Using the spin of an open shell in a 2-RDM bound: 4 electrons in 6 orbitals of CAs⁺ at 1.65 Å

CAs⁺, with its nuclei 1.65 Å apart along z. We keep 4 electrons in 6 localized ROHF/def2-SVP orbitals of the triplet, and freeze the other 34. Filled in the mean field: 1 = πx(C–As). Half filled: 2 = sp(C), 3 = πy(C–As). Empty: 4 = πy*(C–As), 5 = σ*(C–As), 6 = πx*(C–As).

H = Σ h_pq E_pq + ½ Σ (pq|rs)(E_pq E_rs − δ_qr E_ps), where E_pq = a_p†a_q + b_p†b_q, and a and b annihilate up and down electrons. Our bounds are for this finite model, defined by these rounded integrals, with h_pq = h_qp, (pq|rs) = (qp|rs) = (rs|pq) and all others zero. All energies are in millihartree.
h11 = −1815, h22 = −2009, h33 = −1917, h44 = −1492, h55 = −1334, h66 = −1604, h16 = −254, h25 = 48, h34 = −182
(11|11) = 401, (11|22) = 382, (11|33) = 385, (11|44) = 338, (11|55) = 386, (11|66) = 389, (22|22) = 629, (22|33) = 449, (22|44) = 343, (22|55) = 383, (22|66) = 414, (33|33) = 464, (33|44) = 370, (33|55) = 402, (33|66) = 385, (44|44) = 368, (44|55) = 361, (44|66) = 341, (55|55) = 432, (55|66) = 380, (66|66) = 403
(12|12) = 20, (13|13) = 17, (14|14) = 11, (15|15) = 24, (16|16) = 116, (23|23) = 32, (24|24) = 23, (25|25) = 32, (26|26) = 35, (34|34) = 100, (35|35) = 24, (36|36) = 13, (45|45) = 26, (46|46) = 15, (56|56) = 27
(11|16) = 43, (11|25) = −6, (11|34) = 36, (22|16) = 142, (22|25) = −75, (22|34) = 134, (33|16) = 84, (33|25) = −24, (33|34) = 86, (44|16) = 10, (44|25) = 5, (44|34) = 6, (55|16) = 36, (55|25) = −6, (55|34) = 33, (66|16) = 60, (66|25) = −14, (66|34) = 52
(12|15) = 6, (12|26) = 23, (12|56) = 1, (13|36) = 7, (13|46) = 14, (14|36) = 11, (14|46) = −4, (15|26) = 2, (16|25) = −40, (16|34) = 86, (23|24) = 24, (23|35) = 7, (23|45) = 2, (24|35) = 3, (24|45) = 9, (25|34) = −37, (26|56) = 10, (35|45) = 1, (36|46) = 3

How cheaply can we narrow the window on the energy E of the lowest triplet, and how much comes from its spin alone? The variational 2-RDM (two-electron reduced density matrix) lower bound, or bootstrap, is a semidefinite program. Its unknowns are the one- and two-body moments (expectation values), and it minimizes ⟨H⟩ under conditions that the true state meets. The moments that it finds, the minimizer, need not be those of any state. They can be taken real, and averaged over spin rotations and the changes of orbitals' signs that leave H unchanged. For an open shell, averaging over rotations makes the program smaller but the bound weaker. We start with the sum rules ⟨N⟩ = 4, ⟨E_pq N⟩ = 4⟨E_pq⟩ and ⟨S²⟩ = 2, and with ⟨O†O⟩ ≥ 0 for every O that removes two electrons (the P condition), adds two (Q) or moves one (G). Our plan from the start is to take the state with Sz = S in place of the average over rotations. In the first step we compare that with some cheap conditions, and then we set a target for the gap. At each later step we try further conditions, going on to larger ones, up to a limit, if none gains much. We shortlist them by their results, and from that list keep the cheapest that meets the target, or else the cheapest that gains at least nine tenths as much as the best.

For orbital 1, say, α1 = a1†a1, β1 = b1†b1, α1′ = 1 − α1, n1 = E11, m1 = 2 − n1, q1 = n1 − 1, S1 is its spin, and s1 and d1 project on single and double occupation. A configuration lists the number of electrons in each orbital. The upper bound comes from a truncated configuration-interaction (CI) trial state, here CI with a fixed number of electrons in each group of orbitals (2 in {1,6}, 1 in {2,5}, 1 in {3,4}), at −5291.37. Its main configurations, with their weights rounded down, are 211000 90.4%, 011002 3.5%, 111001 3.1%, 110101 2.2%, 210100 0.34%, 101011 0.16%. We build several such states with the help of full CI, which is affordable here, and pick one with a small error. Full CI also guides the search, by showing how much is left to gain. Numbers are computed in floating point unless they are called proved. Proved bounds are rounded outwards. Unproved energies and gains can be off by 1 in their last digit, as we round them so that they add up. Working uses the printed numbers, an expectation value given without working uses the unrounded moments, and a 0 may be a small number rounded.

Step 1. P, Q and G give −5310.23, which leaves a gap of 18.86. We show a few of the moments, rounded, in units of 10⁻³. We mostly pick ones that differ a lot from the trial state's, or that a test below depends on.
moment | meaning | trial state | minimizer
m1 | holes in πx(C–As) | 127 | 561
q3 | excess electrons in πy(C–As) | −27 | 322
s3 | πy(C–As) singly occupied | 973 | 660
q3n4 | excess electrons in πy(C–As) times electrons in πy*(C–As) | −27 | −75
S1·S3 | spin correlation of πx(C–As) and πy(C–As) | −3 | 53
E43 | an electron from πy(C–As) to πy*(C–As) | −59 | −180
E61E43 | electrons from πx(C–As) to πx*(C–As) and from πy(C–As) to πy*(C–As) | −196 | −302
Against the trial state, the minimizer changes the terms of H that move no electrons by +32.9. Among the others, it saves most on moving an electron from πy(C–As) to πy*(C–As) (−34.2), then two electrons from πx(C–As) and πy(C–As) to πy*(C–As) and πx*(C–As) (−17.7), then a pair from πy(C–As) to πy*(C–As) (−16.6).

In this step we search separately for inequalities that involve the total spin, and reserve up to two numbered tests for them, even if other kinds of test promise more. To find the other numbered tests, we scan thousands of simple inequalities at the minimizer, and pick a few that it breaks, favouring short ones with a large estimated gain.

(1) While πy(C–As) holds one electron, the other orbitals have spin ½ or 3/2, to make 1 in all. Then S3·S = ½(S² + S3² − (S − S3)²) is 1 or −½. So S3·S ≤ s3.
⟨S3·S⟩ = ⟨¾ s3 + S1·S3 + S2·S3 + S3·S4 + S3·S5 + S3·S6⟩ = ¾(660) + 53 + 155 + (−35) + 0 + 24 = 692
⟨s3 − S3·S⟩ = 660 − 692 = −32, which is impossible. The trial state gives 2.8.

(2) X = α3 + β3 + α4 − 1 takes integer values, so X(X − 1) ≥ 0.
⟨½X(X − 1)⟩ = ⟨1 − α3 − β3 − α4 + α3β3 + α3α4 + β3α4⟩ = 1000 − 661 − 661 − 61 + 331 + 0 + 23 = −29, which is impossible. The trial state gives 13.6.

(3) X = q3 + n4, the electrons in πy(C–As) and πy*(C–As) less 1, takes integer values, so X² ≥ X.
⟨X⟩ = ⟨q3 + n4⟩ = 322 + 122 = 444
⟨X²⟩ = ⟨1 + n4 − s3 + 2 d4 + 2 q3n4⟩ = 1000 + 122 − 660 + 2(21) + 2(−75) = 354
⟨½X(X − 1)⟩ = ½(354) − ½(444) = −45, which is impossible. The trial state gives 0.

Erdahl's T1 condition is ⟨O†O + OO†⟩ ≥ 0 for any sum O of products of three annihilators. The three-body terms cancel. T2 is like T1, but for products of a creator followed by two annihilators. Braces limit O to some orbitals. Three sets in braces give the orbitals for each of O's three factors. Doublet or quartet limits O to that spin. We can ask that a few orbitals have a positive reduced density matrix, with only the electron numbers and spins that the other orbitals can complete. Its higher moments are new unknowns, shared with any other condition on those orbitals.
A condition's cost is its number of Lagrange multipliers: one for an equation or inequality, and r(r + 1)/2 for each spin block with r rows, which makes 2034 for P, Q and G. Its least eigenvalue is that of its matrix at the current minimizer, in the moments' units, with a row for each distinct product of operators. Its gain is the rise in the bound when we add it and solve again. A density matrix has a row for each allowed state. Higher moments are chosen to make the least eigenvalue as large as possible, even where kept conditions share them.
Instead of averaging over rotations, we can take the member |ψ⟩ of the multiplet with Sz = S. Its up and down moments are then separate unknowns, the sum rules say that N↑ − 3, N↓ − 1 and S₊ = Σ a_p†b_p annihilate it, and each block has one change in Sz instead of one spin.
To search for good orbitals for a type of condition, we estimate the gains of many choices, solve with up to three of the most promising, and list the best. Other candidates may just take the orbitals of a numbered test. In all we solve with 12 conditions, and list 10.
condition | cost | least eigenvalue | gain
(1) alone | 1 | – | 0.23
(3) alone | 1 | – | 0.98
(1) for every choice of orbitals | 6 | – | 0.31
density matrix of {3,4} | 14 | −10 | 0.98
(2) for every choice of orbitals | 30 | – | 1.16
T1 on {1,3,6}{1,3,6}{1,4,6} | 163 | −33 | 3.30
density matrix of {1,3,4,6} | 426 | −2.6 | 10.77
doublet T1 on {1,2,3,4,6} | 820 | −34 | 4.79
T2 on {1,4,6}†{2,6}{1,2,3,4} | 1266 | −31 | 3.84
P, Q and G for Sz = S | 5772 | – | 15.62
Taking Sz = S gains most in this table, but we put a low cap on the others' cost. Adding all of T1 instead would gain 5.12 at a cost of 2695. As planned, we take Sz = S from now on, and the gap falls to 3.24. We set a target of 0.7.

Step 2. The unit is now 10⁻⁴.
moment | meaning | trial state | minimizer
q3 | excess electrons in πy(C–As) | −272 | 1781
s3 | πy(C–As) singly occupied | 9728 | 7571
m1n5 | holes in πx(C–As) times electrons in σ*(C–As) | 22 | 44
α1 − β1 | spin density of πx(C–As) | 117 | 2501
α3 − β3 | spin density of πy(C–As) | 9700 | 7425

The negative eigenvalues of the whole T1 matrix, over spin orbitals, add up to −350 in those units, with most weight on products of the orbitals 136 (11%), 346 (11%), 146 (10%) and 134 (7%). Those of T2 add up to −1658, led by 6†16 (5%), 3†16 (4%), 1†16 (4%) and 4†34 (4%).

(4) X = β5 + α6 − α1′ takes integer values, so X(X − 1) ≥ 0.
⟨½X(X − 1)⟩ = ⟨α1′ − α1′β5 − α1′α6 + β5α6⟩ = 633 − 4 − 633 + 0 = −4, which is impossible. The trial state gives 0.2.

(5) This tests the amplitude for moving two electrons from πx(C–As) and πy*(C–As) to πy(C–As) and πx*(C–As) with the T2 operators u = a1†a3a4, v = b4†a4b6 and w = b6†a4b4, writing (u,v) for ⟨u†v + vu†⟩.
(u,u) = ⟨α1′α3α4 + α1α3′α4′⟩ = ⟨1 − α1′ − α3 − α4 + α1′α3 + α1′α4 + α3α4⟩ = 10000 − 633 − 9603 − 432 + 474 + 161 + 35 = 2
(v,v) = ⟨α4β4′β6 + α4′β4β6′⟩ = ⟨β4 − α4β4 + α4β6 − β4β6⟩ = 374 − 90 + 112 − 0 = 396
(w,w) = ⟨α4β4β6′ + α4′β4′β6⟩ = ⟨β6 + α4β4 − α4β6 − β4β6⟩ = 421 + 90 − 112 − 0 = 399
(u,v) = ⟨−a3†b4†b6a1⟩ = 43
(u,w) = ⟨−a3†b6†b4a1⟩ = 75
(v,w) = 0
For O = 7u − v − w, (O,O) = 49(2) + 396 + 399 − 14(43) − 14(75) + 2(0) = −759, which is impossible. The trial state gives 887.

T2′ extends T2 by letting each of its two squares add its own single annihilators, on any of the same orbitals, to O. Spin-resolved P, Q and G count only the part of O|ψ⟩ whose spin equals its Sz = M ≥ 0. With O′ = [S₊, O] and O″ = [S₊, O′], its squared norm is ⟨O†O⟩ − ⟨O′†O′⟩/(2M + 2) + ⟨O″†O″⟩/(2(2M + 2)(2M + 3)).
We solve with 15 conditions, and list 11.
condition | cost | least eigenvalue | gain
(4) alone | 1 | – | 0.01
T1 on {3,4,6} | 92 | −25 | 0.17
density matrix of {1,5,6} | 116 | – | 0.05
T2 on {1,6}†{2}{3,4} | 176 | −27 | 0.15
T1 on {6}{1,3,4}{3,4,6} | 222 | −37 | 0.38
density matrices of {1,2,6}, {1,3,4}, {1,3,6} and {2,3,4} | 464 | – | 0.62
T2 on {1,4,6}†{4}{3,4,6} | 504 | −30 | 0.08
T2′ on {3,4}†{2}{1,6} | 526 | −33 | 0.19
spin-resolved Q | 906 | 0 | 0.00
spin-resolved P | 906 | −5.0 | 0.01
spin-resolved G | 3960 | −23 | 0.62
We keep the density matrices of {1,2,6}, {1,3,4}, {1,3,6} and {2,3,4}, and the gap falls to 2.62.

Step 3. The unit is now 10⁻⁵.
moment | meaning | trial state | minimizer
d5 | σ*(C–As) doubly occupied | 0 | 42
s3 | πy(C–As) singly occupied | 97284 | 87003
α1 − β1 | spin density of πx(C–As) | 1175 | 12200
α3 − β3 | spin density of πy(C–As) | 97002 | 86219
E43 | an electron from πy(C–As) to πy*(C–As) | −5907 | −9331

The negative eigenvalues of T1 add up to −1380, led by 136 (23%), 134 (9%), 116 (7%) and 334 (6%). Those of T2 add up to −7508, led by 6†16 (7%), 6†46 (5%), 6†36 (4%) and 4†16 (4%).

(6) This tests a diagonal element of T2 on sp(C) and σ*(C–As), with u = b5†a2a5.
(u,u) = ⟨α2α5β5′ + α2′α5′β5⟩ = ⟨β5 + α2α5 − α2β5 − α5β5⟩ = 42 + 22 − 42 − 42 = −20, which is impossible. The trial state gives 1.9.

We solve with 21 conditions, and list 12. From a long list like this one we also drop some at random, but never the best of all.
condition | cost | least eigenvalue | gain
(6) for every choice of orbitals | 30 | – | 0.02
density matrices of {1,2,5}, {2,4,5} and {2,5,6} | 348 | – | 0.05
density matrices of {1,2,5}, {2,3,5}, {2,4,5} and {2,5,6} | 464 | – | 0.05
T1 on {3,4}{1,3,6}{1,4,6} | 526 | −420 | 0.36
T1 on {1,3,4,6} | 620 | −420 | 0.37
spin-resolved P | 906 | −94 | 0.02
spin-resolved Q | 906 | 0 | 0.00
T1 on {1,3,4,5,6} | 2660 | −423 | 0.43
spin-resolved G | 3960 | −86 | 0.30
T2 on {1,3,4,6} | 8432 | −364 | 0.50
all of T1 | 8610 | −429 | 0.67
T2′ on {1,3,4,6} | 9912 | −537 | 0.54
We keep all of T1, and the gap falls to 1.95.

Step 4.
moment | meaning | trial state | minimizer
d5 | σ*(C–As) doubly occupied | 0 | 38
s3 | πy(C–As) singly occupied | 97284 | 90713
α1 − β1 | spin density of πx(C–As) | 1175 | 8137
α3 − β3 | spin density of πy(C–As) | 97002 | 90045
S2·S3 | spin correlation of sp(C) and πy(C–As) | 23912 | 22235
Against the trial state, the minimizer changes the terms of H that move no electrons by +6.96. Among the others, it saves most on moving an electron from πy(C–As) to πy*(C–As) (−4.90), then two electrons from πx(C–As) and πy(C–As) to πy*(C–As) and πx*(C–As) (−3.17), then a pair from πy(C–As) to πy*(C–As) (−2.24).

The negative eigenvalues of T2 add up to −2339, led by 6†16 (9%), 4†34 (5%), 6†46 (5%) and 6†36 (4%).

(7) X = α2 + α5 − β3 − β5 takes integer values, so X(X − 1) ≥ 0.
⟨½X(X − 1)⟩ = ⟨β3 + β5 − α2β3 + α2α5 − α2β5 − β3α5 + β3β5 − α5β5⟩ = 6422 + 38 − 6408 + 22 − 38 − 30 + 0 − 38 = −32, which is impossible. The trial state gives 1.9.

(8) This tests the amplitude for moving two electrons from πx(C–As) and πx*(C–As) to sp(C) and σ*(C–As) with the T2 operators u = b5†a2a5 and v = b5†a1a6.
(u,u) = ⟨α2α5β5′ + α2′α5′β5⟩ = ⟨β5 + α2α5 − α2β5 − α5β5⟩ = 38 + 22 − 38 − 38 = −16, which is already impossible
(v,v) = ⟨α1β5′α6 + α1′β5α6′⟩ = ⟨α6 + α1′β5 − α1′α6 − β5α6⟩ = 7543 + 37 − 5880 − 3 = 1697
(u,v) = ⟨a2†a5†a6a1⟩ = −54
For O = 20u + v, (O,O) = 400(−16) + 1697 + 40(−54) = −6863, which is impossible. The trial state gives 2535.

We solve with 12 conditions, and list 11.
condition | cost | least eigenvalue | gain
(7) alone | 1 | – | 0.01
density matrix of {2,3,5} | 116 | – | 0.04
(7) for every choice of orbitals | 120 | – | 0.02
T2 on {5}†{1,2}{5,6} | 176 | −18 | 0.02
density matrices of {1,2,5}, {2,3,5}, {2,4,5} and {2,5,6} | 464 | – | 0.04
spin-resolved P | 906 | −21 | 0.01
spin-resolved Q | 906 | 10 | 0.00
spin-resolved G | 3960 | −58 | 0.15
T2 on {1,3,4,6} | 8432 | −108 | 0.09
T2′ on {1,3,4,6} | 9912 | −111 | 0.11
T2 on {1,2,3,4,6}†{1,2,4,6}{1,2,3,4,6} | 31620 | −105 | 0.26
We keep T2 on {1,2,3,4,6}†{1,2,4,6}{1,2,3,4,6}, and the gap falls to 1.69.

Step 5.
moment | meaning | trial state | minimizer
s3 | πy(C–As) singly occupied | 97284 | 92142
α1 − β1 | spin density of πx(C–As) | 1175 | 6731
α3 − β3 | spin density of πy(C–As) | 97002 | 91528
E43 | an electron from πy(C–As) to πy*(C–As) | −5907 | −7751
E52m2 | an electron from sp(C) to σ*(C–As), times holes in sp(C) | 1232 | 1134

The negative eigenvalues of T2 add up to −1722, led by 6†16 (7%), 5†25 (4%), 4†34 (4%) and 1†16 (4%).

(9) This tests the amplitude for moving an electron from πx(C–As) to πx*(C–As) with the T2 operators u = b5†a2a5, v = b2†a2a5, w = b1†a5a6 and x = b3†a4a5.
(u,u) = ⟨α2α5β5′ + α2′α5′β5⟩ = ⟨β5 + α2α5 − α2β5 − α5β5⟩ = −27, which is already impossible
(v,v) = ⟨α2β2′α5 + α2′β2α5′⟩ = ⟨β2 − α2β2 + α2α5 − β2α5⟩ = 1533
(w,w) = ⟨β1′α5α6 + β1α5′α6′⟩ = ⟨1 − β1′ − α5 − α6 + β1′α5 + β1′α6 + α5α6⟩ = 85219
(x,x) = ⟨β3′α4α5 + β3α4′α5′⟩ = ⟨β3 − β3α4 − β3α5 + α4α5⟩ = 5122
(u,v) = ⟨b5†b2 − b5†b2α2 − b5†b2α5⟩ = 5
(u,w) = ⟨a6†b5†b1a2⟩ = −141
(u,x) = ⟨−a4†b5†b3a2⟩ = −3
(v,w) = ⟨a6†b2†b1a2⟩ = −11075
(v,x) = ⟨−a4†b2†b3a2⟩ = 675
(w,x) = ⟨a6†b3†b1a4⟩ = 102
For O = 19u + 7v + w − x, (O,O) = 361(−27) + 49(1533) + 85219 + 5122 + 266(5) + 38(−141) − 38(−3) + 14(−11075) − 14(675) − 2(102) = −12907, which is impossible. The trial state gives 795.

(10) O = a2a5 leads to M = 0, and has O′ = a5b2 + b5a2 and O″ = −2 b5b2.
⟨O†O⟩ = ⟨α2α5⟩ = 5
⟨O′†O′⟩ = ⟨β2α5 + α2β5 − 2 a2†b5†b2a5⟩ = 27 + 36 − 2(3) = 57
⟨O″†O″⟩ = ⟨4 β2β5⟩ = 4(0) = 0
So the part with that spin has a squared norm proportional to 12⟨O†O⟩ − 6⟨O′†O′⟩ + ⟨O″†O″⟩ = 12(5) − 6(57) + 0 = −282, which is impossible. The trial state gives 0.

We solve with 10 conditions, and list 9.
condition | cost | least eigenvalue | gain
(9) alone | 1 | – | 0.03
(10) alone | 1 | – | 0.02
density matrix of {2,4,5} | 116 | – | 0.04
spin-resolved Q | 906 | 27 | 0.00
spin-resolved P | 906 | −25 | 0.02
T2 on {1,2,3,5}†{5}{2,4,6} | 1488 | −32 | 0.04
spin-resolved G | 3960 | −54 | 0.10
T2′ on {1,2,4,5,6}†{1,2,3,4}{1,3,4,6} | 34056 | −129 | 0.33
T2 on {1,2,3,4,6}†{3,4,6}{1,2,3,5,6} | 39950 | −99 | 0.36
We keep T2′ on {1,2,4,5,6}†{1,2,3,4}{1,3,4,6}, and the gap falls to 1.36.

Step 6. The unit is now 10⁻⁴.
moment | meaning | trial state | minimizer
q3 | excess electrons in πy(C–As) | −272 | 470
s3 | πy(C–As) singly occupied | 9728 | 8919
α1 − β1 | spin density of πx(C–As) | 117 | 1010
α3 − β3 | spin density of πy(C–As) | 9700 | 8836
E43 | an electron from πy(C–As) to πy*(C–As) | −591 | −869

The negative eigenvalues of T2 add up to −85, led by 6†16 (12%), 1†16 (5%), 4†36 (5%) and 2†25 (4%).

We solve with 8 conditions, and list 7.
condition | cost | least eigenvalue | gain
density matrix of {2,5,6} | 116 | – | 0.01
spin-resolved P | 906 | −2.2 | 0.01
spin-resolved Q | 906 | 1.2 | 0.00
spin-resolved G | 3960 | −6.9 | 0.11
T2 on {1,2,3,4,5,6}†{1,4,6}{1,2,3,4,6} | 35550 | −5.7 | 0.20
T2 on {1,2,3,4,6}†{3,4,6}{1,2,3,5,6} | 39950 | −9.1 | 0.21
T2′ on {1,2,3,4,5,6}†{1,4,6}{1,2,3,4,6} | 40026 | −16 | 0.31
We keep T2′ on {1,2,3,4,5,6}†{1,4,6}{1,2,3,4,6}, and the gap falls to 1.05.

We stop here, at our limit of six steps.

The bound falls short of the target. All three spin-resolved conditions, in place of our additions, would leave 2.62. Leaving out each addition in turn would lose 0.01, 0.08, 0.01, 0.25 and 0.31. For comparison, P, Q and G for Sz = S would leave 2.12 with all of T1 at a cost of 8610, or 0.74 with all of T2′ at a cost of 109632.

For the conditions that we kept, the Lagrange multipliers write H as a constant plus terms with nonnegative expectation values (a sum-of-squares certificate, too long to print). Rounding them and the trial state, checking in exact arithmetic and rounding the result outwards proves −5292.43 ≤ E ≤ −5291.37.
Evaluating the certificate in the trial state shows where the remaining gap is, rounded so as to add up: 0.14 in P, 0.32 in G, 0.09 in all of T1, 0.01 in T2 on {1,2,3,4,6}†{1,2,4,6}{1,2,3,4,6}, 0.35 in T2′ on {1,2,4,5,6}†{1,2,3,4}{1,3,4,6} and 0.14 in T2′ on {1,2,3,4,5,6}†{1,4,6}{1,2,3,4,6}. The other conditions have under 0.01 each. Full CI gives −5291.90, so 0.53 of the gap is the trial state's own error.